Two bosons in a row of four wells, in one dimension

Two bosons (ħ = m = 1) move in the continuum on the whole line, in the potential v(x) = −3/cosh²(x + 3.5) − 3/cosh²(x + 0.5) − 3/cosh²(x − 1.5) − 3/cosh²(x − 3.5). They have the Rydberg-dressed repulsion w(r) = 1/[1 + r⁶]. E is the lowest level, and E′ the second level.

Bounds, including those on v and orbital energies, are rounded outwards (lower ones down, upper ones up). Gaps come from the printed numbers.

Cutting the line at ±8 with Neumann conditions can only lower E, and v ≥ −0.002 outside. With one or two particles out there, their repulsion dropped and the rest bounded as below, the energy is at least −2.852 − 0.002 = −2.854 or −2 × 0.002 = −0.004. So a lower bound for |x| < 8 holds on the whole line, up to −2.854.

Inside the cuts, orbitals 1 to 5 have energies of at least −2.852, −2.449, −2.083, −1.997, −1.111. Dropping w gives E ≥ −2 × 2.852 = −5.704.

A preliminary trial state gives E ≤ −5.36. Bazley's inequality w ≥ P[P(w + c)⁻¹P]⁻¹P − c holds for any projection P and shift c > 0. If P keeps the orbital products with energy under the cutoff −5.36 + c, all others stay at or above −5.36, and a finite matrix gives the bound. For the orbitals (1,1) alone, ⟨w⟩ ≈ 0.489 would become 1/1.818 − 0.3 ≈ 0.250 at c = 0.3. The cutoff −5.06 keeps (1,1) and (1,2), where 1/(w + 0.3) ≈ [[1.818, −0.023], [−0.023, 1.835]]. From unrounded entries and orbital energies, H becomes [[−5.452, 0.007], [0.007, −5.055]], which gives −5.453. The best trial state's main configurations in the first eight orbitals have these uncertified weights.
orbitals | energy | in that matrix's lowest state | in the best trial state
(1,1) | −2 × 2.852 = −5.704 | 0.9997 | 0.8475
(2,2) | −2 × 2.449 = −4.898 | left out | 0.0699
(1,4) | −2.852 − 1.997 = −4.849 | left out | 0.0434
(1,3) | −2.852 − 2.083 = −4.935 | left out | 0.0295
(4,4) | −2 × 1.997 = −3.994 | left out | 0.0028
(3,4) | −2.083 − 1.997 = −4.080 | left out | 0.0023
(2,5) | −2.449 − 1.111 = −3.560 | left out | 0.0021
all others | – | 0.0003 | 0.0025

Rayleigh–Ritz with walls at ±8 gives upper bounds, and gaps are relative to w's effect, 0.339.
c | cutoff | Neumann states | lower | upper | gap | time
0.3 | −5.06 | 2 | −5.46 | −5.21 | 74% | 50 ms
1 | −4.36 | 7 | −5.378 | −5.348 | 8.8% | 40 ms
3 | −2.36 | 25 | −5.3658 | −5.3622 | 1.1% | 50 ms
5 | −0.36 | 61 | −5.36510 | −5.36443 | 0.20% | 60 ms
10 | 4.64 | 172 | −5.36482 | −5.36452 | 0.088% | 90 ms
30 | 24.64 | 597 | −5.3647009 | −5.3646939 | 0.0021% | 0.64 s
At the fixed cutoff 4.64, c = 0.5 gives −5.36730, c = 5 gives −5.36508, c = 10 gives −5.36482 and c = 11 gives only the omitted states' 4.64 − 11 = −6.36. Altogether −5.3647009 ≤ E ≤ −5.3646939.

The same method encloses the other states.
state | bound without w (inside the cuts) | main orbitals and weight | lower | upper | minus E
second level | −5.301 | (1,2), 69% | −4.9674677 | −4.9674610 | [0.3972262, 0.3972399]
third level | −4.935 | (1,3), 60% | −4.8878369 | −4.8878323 | [0.4768570, 0.4768686]

Other repulsions give:
w | E | E′ − E
0.1/[1 + r⁶] | [−5.65501, −5.65499] | [0.40159, 0.40162]
0.25/[1 + r⁶] | [−5.58977, −5.58976] | [0.40048, 0.40050]
0.5/[1 + r⁶] | [−5.49679, −5.49678] | [0.40032, 0.40035]
1.5/[1 + r⁶] | [−5.28471, −5.28469] | [0.35794, 0.35797]